A lower bound worked in full for [1.1.1]propellane (C₅H₆) with C1–H1 at 1.6 Å, (4e, 4o)

The model geometry is D3h, with these bond lengths in Å: C1–C2, C1–C4, C2–C3, C2–C5, C3–C4, C4–C5 1.51; C2–C4 1.60; C1–H1, C1–H2, C3–H3, C3–H4, C5–H5, C5–H6 1.08. Angle: H1–C1–C2 118°. Dihedrals: C1–C2–C4–C3 −120°, H1–C1–C2–C4 about −109°. From there C1–H1 is set to 1.6 Å, the pieces moving rigidly. H is the Coulomb Hamiltonian of 4 electrons in the 4 natural orbitals of a ¹A′ CASSCF/6-31G solution, with 16 inner orbitals (12 a′, 4 a″) kept full.

Orbitals (Cs labels; main atomic weights):
1 (a′): σ(C1–H1); H1 1s 47%, C1 2p 41%
2 (a′): σ(C2–C4); C2/C4 2p 70%, C2/C4 2s 26%
3 (a″): mixed; C2/C4 2p 77%, C1/C3/C5 2p 20%
4 (a′): σ*(C1–H1); H1 1s 51%, C1 2p 36%

With E_pq = Σ_σ a†_pσ a_qσ, and leaving out the constant energy of the nuclei and inner orbitals, H = Σ h_pq E_pq + ½ Σ (pq|rs)(E_pq E_rs − δ_qr E_ps). The integrals below, rounded to whole millihartrees (mEh), define this finite model, whose lower bounds say nothing about the continuum. Those not related to them by permutation symmetry are zero.
h₁₁ = −1453, h₂₂ = −1236, h₃₃ = −939, h₄₄ = −1091, h₁₂ = 24, h₁₄ = 78, h₂₄ = −8
(11|11) = 512, (22|22) = 420, (33|33) = 427, (44|44) = 565, (11|22) = 239, (11|33) = 242, (11|44) = 522, (22|33) = 418, (22|44) = 237, (33|44) = 242
(12|12) = 16, (13|13) = 6, (14|14) = 162, (23|23) = 163, (24|24) = 7, (34|34) = 3
(11|12) = −51, (11|14) = 4, (11|24) = −8, (12|14) = −13, (12|22) = 32, (12|24) = 4, (12|33) = 33, (12|44) = −53, (13|23) = 24, (13|34) = −1, (14|22) = −38, (14|24) = −31, (14|33) = −49, (14|44) = 6, (22|24) = 14, (23|34) = 9, (24|33) = 15, (24|44) = −10

Enclose its lowest singlet energy E by a trial state and a certificate short enough to check.

Energy bounds are rounded outwards (lower ones down, upper ones up), and floors on eigenvalues and the certificate's constant are rounded down. Gaps come from the printed energies.

The determinant Φ with occupations |2200⟩ has E₀ = 2h₁₁ + 2h₂₂ + (11|11) + (22|22) + 4(11|22) − 2(12|12) = −3522. These orthogonal functions have its spin:
E₃₂²Φ/2, with coupling to Φ (23|23) = 163, lies −2h₂₂ + 2h₃₃ − (22|22) + (33|33) − 4(11|22) + 4(11|33) + 2(12|12) − 2(13|13) = 633 above it
E₄₁²Φ/2, with coupling to Φ (14|14) = 162, lies −2h₁₁ + 2h₄₄ − (11|11) + (44|44) − 4(11|22) + 4(22|44) + 2(12|12) − 2(24|24) = 787 above it
E₃₁²E₄₂²Φ/4, with coupling to Φ 0
E₄₁E₄₂Φ, with squared norm 2 and coupling to Φ 2(14|24) = −62
E₃₁E₃₂Φ, with squared norm 2 and coupling to Φ 2(13|23) = 48
On Φ and these, H − E₀ has the lower triangle [0; 163, 633; 162, 0, 787; 0, 162, 163, 1416; −62, 0, 38, −48, 1640; 48, −30, 0, 62, 6, 1576]. The coefficients 1, −0.24, −0.2, 0.05, 0.04, −0.03 give E ≤ −3522 − 83.9372/1.1051 ≤ −3597.95. Full CI, which is numerically exact, gives E ≤ −3598.155, so the correlation energy E₀ − E is 76.155 mEh.

On 4 electrons, H is a sum over pairs of K = (h + h′)/3 + v, where h and h′ act on the pair's two electrons and v is their repulsion. A singlet has on average 3 singlet and 3 triplet pairs. Each costs at least K's lowest eigenvalue for its spin (the D condition). The normalized pair 11 has 2×(−1453)/3 + 512 = −456.7, and 12 has (−1453 − 1236)/3 + 239 ± 16. Here are K's blocks, as rounded lower triangles, each with a floor on its eigenvalues that was proved by exact elimination.
Singlet 11, 12, 14, 22, 24, 33, 44: [−456.7; −60.8, −641.3; 42.4, −23.7, −164.0; 16.0, 56.6, 5.7, −404.0; −18.4, −8.0, −76.0, 16.0, −531.7; 6.0, 33.9, −1.4, 163.0, 12.7, −199.0; 162.0, −43.8, 45.3, 7.0, −17.9, 3.0, −162.3] ≥ −675.2
Singlet 13, 23, 34: [−549.3; 65.0, −144.0; −24.0, 21.3, −431.7] ≥ −565.1
Triplet 12, 14, 24: [−673.3; 2.3, −488.0; 16.0, −14.0, −545.7] ≥ −675.4
Triplet 13, 23, 34: [−561.3; 17.0, −470.0; 22.0, −3.3, −437.7] ≥ −568.2
So E ≥ −3×675.2 − 3×675.4 = −4051.8, a gap of 596% of the correlation energy.

Holes give the Q condition. The full shell has the Fock elements F₁₁ = −1453 + 512 + 2×239 − 16 + 2×242 − 6 + 2×522 − 162 = 881, F₂₂ = −1236 + 420 + 2×239 − 16 + 2×418 − 163 + 2×237 − 7 = 786, F₃₃ = −939 + 427 + 2×242 − 6 + 2×418 − 163 + 2×242 − 3 = 1120, F₄₄ = −1091 + 565 + 2×522 − 162 + 2×237 − 7 + 2×242 − 3 = 1304, F₁₂ = −28, F₁₄ = −89 and F₂₄ = 14, and the energy tr(h + F) = −628. Its 4 holes have −F for h and the same repulsion, and form 3 singlet and 3 triplet pairs.
Singlet 11, 12, 14, 22, 24, 33, 44: [−75.3; −58.9, −300.7; 47.6, −25.7, −44.3; 16.0, 58.5, 5.7, −104.0; −18.4, −4.3, −74.7, 13.2, −452.7; 6.0, 33.9, −1.4, 163.0, 12.7, −319.7; 162.0, −43.8, 50.4, 7.0, −20.7, 3.0, −304.3] ≥ −469.4
Singlet 13, 23, 34: [−419.0; 66.3, −54.3; −20.3, 19.3, −563.0] ≥ −567.5
Triplet 12, 14, 24: [−332.7; 0.3, −368.3; 12.3, −12.7, −466.7] ≥ −469.5
Triplet 13, 23, 34: [−431.0; 18.3, −380.3; 18.3, −1.3, −569.0] ≥ −571.5
So E ≥ −628 − 3×567.5 − 3×571.5 = −4045.0, a gap of 587%.

Subtracting squares first does better. Let γ_pq = ⟨E_pq⟩ and Γ_pq,rs = Σ_στ ⟨a†_pσ a†_qτ a_sτ a_rσ⟩ = Γ_qp,sr = Γ_rs,pq in a real state, so that ⟨H⟩ = Σ h_pq γ_pq + ½ Σ (pr|qs) Γ_pq,rs. ‖B‖² is ⟨B†B⟩ summed over any spin components, P†_pq = a†_p↑a†_q↓ + a†_q↑a†_p↓ (one term if p = q), and σ_pq = a†_p σ a_q with Pauli's matrices.
s₁ = ‖P†₂₂ + 0.25P†₃₃ + 0.09P†₁₂‖² = 1.0787 − 0.0081γ₁₁ − 1.0081γ₂₂ − 0.0625γ₃₃ − 0.18γ₁₂ + 0.0081Γ₁₂,₁₂ + 0.0081Γ₁₂,₂₁ + 0.5Γ₂₂,₂₂ + 0.03125Γ₃₃,₃₃ + 0.18Γ₁₂,₂₂ + 0.045Γ₁₂,₃₃ + 0.25Γ₂₂,₃₃
s₂ = ‖P†₁₁ + 0.22P†₄₄ − 0.2P†₁₂ − 0.04P†₂₄‖² = 1.1316 − 1.04γ₁₁ − 0.0416γ₂₂ − 0.05γ₄₄ + 0.4γ₁₂ − 0.016γ₁₄ + 0.0176γ₂₄ + 0.5Γ₁₁,₁₁ + 0.04Γ₁₂,₁₂ + 0.04Γ₁₂,₂₁ + 0.0016Γ₂₄,₂₄ + 0.0016Γ₂₄,₄₂ + 0.0242Γ₄₄,₄₄ − 0.4Γ₁₁,₁₂ − 0.08Γ₁₁,₂₄ + 0.22Γ₁₁,₄₄ + 0.016Γ₁₂,₂₄ + 0.016Γ₁₂,₄₂ − 0.088Γ₁₂,₄₄ − 0.0176Γ₂₄,₄₄
s₃ = ‖σ₁₁ + 0.02σ₃₃‖² = 3γ₁₁ + 0.0012γ₃₃ − 3Γ₁₁,₁₁ − 0.04Γ₁₃,₁₃ − 0.08Γ₁₃,₃₁ − 0.0012Γ₃₃,₃₃
s₄ = ‖P†₁₁ + 0.67P†₁₄ + 0.2P†₄₄‖² = 1.9378 − 1.4489γ₁₁ − 0.4889γ₄₄ − 1.608γ₁₄ + 0.5Γ₁₁,₁₁ + 0.4489Γ₁₄,₁₄ + 0.4489Γ₁₄,₄₁ + 0.02Γ₄₄,₄₄ + 1.34Γ₁₁,₁₄ + 0.2Γ₁₁,₄₄ + 0.268Γ₁₄,₄₄
s₅ = ‖σ₃₃ − 0.02σ₁₁‖² = 0.0012γ₁₁ + 3γ₃₃ − 0.0012Γ₁₁,₁₁ + 0.04Γ₁₃,₁₃ + 0.08Γ₁₃,₃₁ − 3Γ₃₃,₃₃
s₆ = ‖P†₁₁ + 0.24P†₂₂ + 0.2P†₄₄‖² = 1.0976 − γ₁₁ − 0.0576γ₂₂ − 0.04γ₄₄ + 0.5Γ₁₁,₁₁ + 0.0288Γ₂₂,₂₂ + 0.02Γ₄₄,₄₄ + 0.24Γ₁₁,₂₂ + 0.2Γ₁₁,₄₄ + 0.048Γ₂₂,₄₄
s₇ = ‖σ₂₂ − 0.32σ₂₄‖² = 3γ₂₂ + 0.3072γ₄₄ − 1.92γ₂₄ − 3Γ₂₂,₂₂ − 0.2048Γ₂₄,₂₄ − 0.1024Γ₂₄,₄₂ + 1.92Γ₂₂,₂₄
s₈ = ‖P†₁₄ − 0.15P†₁₂ − 0.15P†₂₄‖² = 2.09 − 1.0225γ₁₁ − 0.045γ₂₂ − 1.0225γ₄₄ + 0.3γ₁₂ − 0.045γ₁₄ + 0.3γ₂₄ + 0.0225Γ₁₂,₁₂ + 0.0225Γ₁₂,₂₁ + Γ₁₄,₁₄ + Γ₁₄,₄₁ + 0.0225Γ₂₄,₂₄ + 0.0225Γ₂₄,₄₂ − 0.3Γ₁₂,₁₄ + 0.045Γ₁₂,₂₄ − 0.3Γ₁₂,₄₁ + 0.045Γ₁₂,₄₂ − 0.3Γ₁₄,₂₄ − 0.3Γ₁₄,₄₂
s₉ = ‖E₁₄ + 0.2E₄₁ − 0.18E₃₃‖² = 0.04γ₁₁ + 0.0324γ₃₃ + γ₄₄ + 1.04Γ₁₄,₄₁ + 0.0324Γ₃₃,₃₃ + 0.4Γ₁₁,₄₄ − 0.432Γ₁₃,₄₃
s₁₀ = ‖P†₁₂ − 0.77P†₂₄ + 0.18P†₁₁ − 0.06P†₄₄‖² = 3.2218 − 1.0324γ₁₁ − 1.5929γ₂₂ − 0.5965γ₄₄ − 0.36γ₁₂ + 1.54γ₁₄ − 0.0924γ₂₄ + 0.0162Γ₁₁,₁₁ + Γ₁₂,₁₂ + Γ₁₂,₂₁ + 0.5929Γ₂₄,₂₄ + 0.5929Γ₂₄,₄₂ + 0.0018Γ₄₄,₄₄ + 0.36Γ₁₁,₁₂ − 0.2772Γ₁₁,₂₄ − 0.0108Γ₁₁,₄₄ − 1.54Γ₁₂,₂₄ − 1.54Γ₁₂,₄₂ − 0.12Γ₁₂,₄₄ + 0.0924Γ₂₄,₄₄

In ⟨H⟩ − 219.1s₁ − 277s₂ − 17.4s₃ − 56s₄ − 46.5s₅ − 59s₆ − 10s₇ − 78s₈ − 23s₉ − s₁₀, these coefficients change:
constant: −1.0787×219.1 − 1.1316×277 − 1.9378×56 − 1.0976×59 − 2.09×78 − 3.2218×1 ≥ −889.32
γ₁₁: −1453 + 0.0081×219.1 + 1.04×277 − 3×17.4 + 1.4489×56 − 0.0012×46.5 + 59 + 1.0225×78 − 0.04×23 + 1.0324×1 ≈ −995.4
γ₂₂: −1236 + 1.0081×219.1 + 0.0416×277 + 0.0576×59 − 3×10 + 0.045×78 + 1.5929×1 ≈ −1025.1
γ₃₃: −939 + 0.0625×219.1 − 0.0012×17.4 − 3×46.5 − 0.0324×23 ≈ −1065.57
γ₄₄: −1091 + 0.05×277 + 0.4889×56 + 0.04×59 − 0.3072×10 + 1.0225×78 − 23 + 0.5965×1 ≈ −993.13
γ₁₂: 48 + 0.18×219.1 − 0.4×277 − 0.3×78 + 0.36×1 ≈ −46.4
γ₁₄: 156 + 0.016×277 + 1.608×56 + 0.045×78 − 1.54×1 = 252.45
γ₂₄: −16 − 0.0176×277 + 1.92×10 − 0.3×78 + 0.0924×1 ≈ −24.98
Γ₁₁,₁₁: 256 − 0.5×277 + 3×17.4 − 0.5×56 + 0.0012×46.5 − 0.5×59 − 0.0162×1 ≈ 112.24
Γ₁₂,₁₂: 239 − 0.0081×219.1 − 0.04×277 − 0.0225×78 − 1 ≈ 223.39
Γ₁₂,₂₁: 16 − 0.0081×219.1 − 0.04×277 − 0.0225×78 − 1 ≈ 0.39
Γ₁₃,₁₃: 242 + 0.04×17.4 − 0.04×46.5 ≈ 240.84
Γ₁₃,₃₁: 6 + 0.08×17.4 − 0.08×46.5 ≈ 3.67
Γ₁₄,₁₄: 522 − 0.4489×56 − 78 ≈ 418.86
Γ₁₄,₄₁: 162 − 0.4489×56 − 78 − 1.04×23 ≈ 34.94
Γ₂₂,₂₂: 210 − 0.5×219.1 − 0.0288×59 + 3×10 ≈ 128.75
Γ₂₄,₂₄: 237 − 0.0016×277 + 0.2048×10 − 0.0225×78 − 0.5929×1 ≈ 236.26
Γ₂₄,₄₂: 7 − 0.0016×277 + 0.1024×10 − 0.0225×78 − 0.5929×1 ≈ 5.23
Γ₃₃,₃₃: 213.5 − 0.03125×219.1 + 0.0012×17.4 + 3×46.5 − 0.0324×23 ≈ 345.43
Γ₄₄,₄₄: 282.5 − 0.0242×277 − 0.02×56 − 0.02×59 − 0.0018×1 ≈ 273.49
Γ₁₁,₁₂: −102 + 0.4×277 − 0.36×1 = 8.44
Γ₁₁,₁₄: 8 − 1.34×56 = −67.04
Γ₁₁,₂₂: 16 − 0.24×59 = 1.84
Γ₁₁,₂₄: −26 + 0.08×277 + 0.2772×1 ≈ −3.56
Γ₁₁,₄₄: 162 − 0.22×277 − 0.2×56 − 0.2×59 − 0.4×23 + 0.0108×1 ≈ 68.87
Γ₁₂,₁₄: −16 + 0.3×78 = 7.4
Γ₁₂,₂₂: 64 − 0.18×219.1 ≈ 24.56
Γ₁₂,₂₄: 8 − 0.016×277 − 0.045×78 + 1.54×1 ≈ 1.6
Γ₁₂,₃₃: 48 − 0.045×219.1 ≈ 38.14
Γ₁₂,₄₁: −26 + 0.3×78 = −2.6
Γ₁₂,₄₂: −76 − 0.016×277 − 0.045×78 + 1.54×1 ≈ −82.4
Γ₁₂,₄₄: −62 + 0.088×277 + 0.12×1 ≈ −37.5
Γ₁₃,₄₃: −98 + 0.432×23 ≈ −88.06
Γ₁₄,₂₄: −106 + 0.3×78 = −82.6
Γ₁₄,₄₂: −62 + 0.3×78 = −38.6
Γ₁₄,₄₄: 12 − 0.268×56 ≈ −3.01
Γ₂₂,₂₄: 28 − 1.92×10 = 8.8
Γ₂₂,₃₃: 163 − 0.25×219.1 ≈ 108.23
Γ₂₂,₄₄: 7 − 0.048×59 ≈ 4.17
Γ₂₄,₄₄: −20 + 0.0176×277 − 0.0924×1 ≈ −15.22
Sharing each, unrounded, among its equal moments gives new integrals, and a new K.
Singlet 11, 12, 14, 22, 24, 33, 44: [−439.12; −4.97, −449.72; 12.10, −1.76, −209.04; 1.84, 6.43, 5.66, −425.90; −2.52, 1.67, −68.33, 0.33, −431.25; 6.00, 26.97, −1.41, 108.23, 12.73, −19.52; 68.87, −26.52, 57.38, 4.17, −16.65, 3.00, −115.10] ≥ −453.61
Singlet 13, 23, 34: [−442.48; 49.27, −115.89; −2.96, 19.84, −441.23] ≥ −452.94
Triplet 12, 14, 24: [−450.50; 0.84, −278.92; −0.08, −29.73, −441.72] ≥ −450.51
Triplet 13, 23, 34: [−449.83; 1.27, −441.89; 0.96, −1.84, −447.23] ≥ −450.54
So E ≥ −889.32 − 3×453.61 − 3×450.54 = −3601.77, a gap of 4.7%, and with the short trial state −3601.77 ≤ E ≤ −3597.95.

What each square buys, with the weights optimized afresh each time:
square | E ≥ with those up to it | E ≥ with all but it
s₁ | −3782.5 | −3687.6
s₂ | −3718.4 | −3695.0
s₃ | −3670.3 | −3644.3
s₄ | −3657.2 | −3633.0
s₅ | −3640.3 | −3612.1
s₆ | −3630.9 | −3626.3
s₇ | −3618.2 | −3614.2
s₈ | −3602.4 | −3611.6
s₉ | −3601.5 | −3602.1
s₁₀ | −3601.3 | −3601.5

A semidefinite program over all squares of aa, a†a† and a†a (DQG) certifies −3598.201 (a gap of 0.060%, in 0.03 s). Adding T1 and T2′, the sums of two squares of cubic operators whose three-electron terms cancel, gives −3598.156 (exact but for rounding).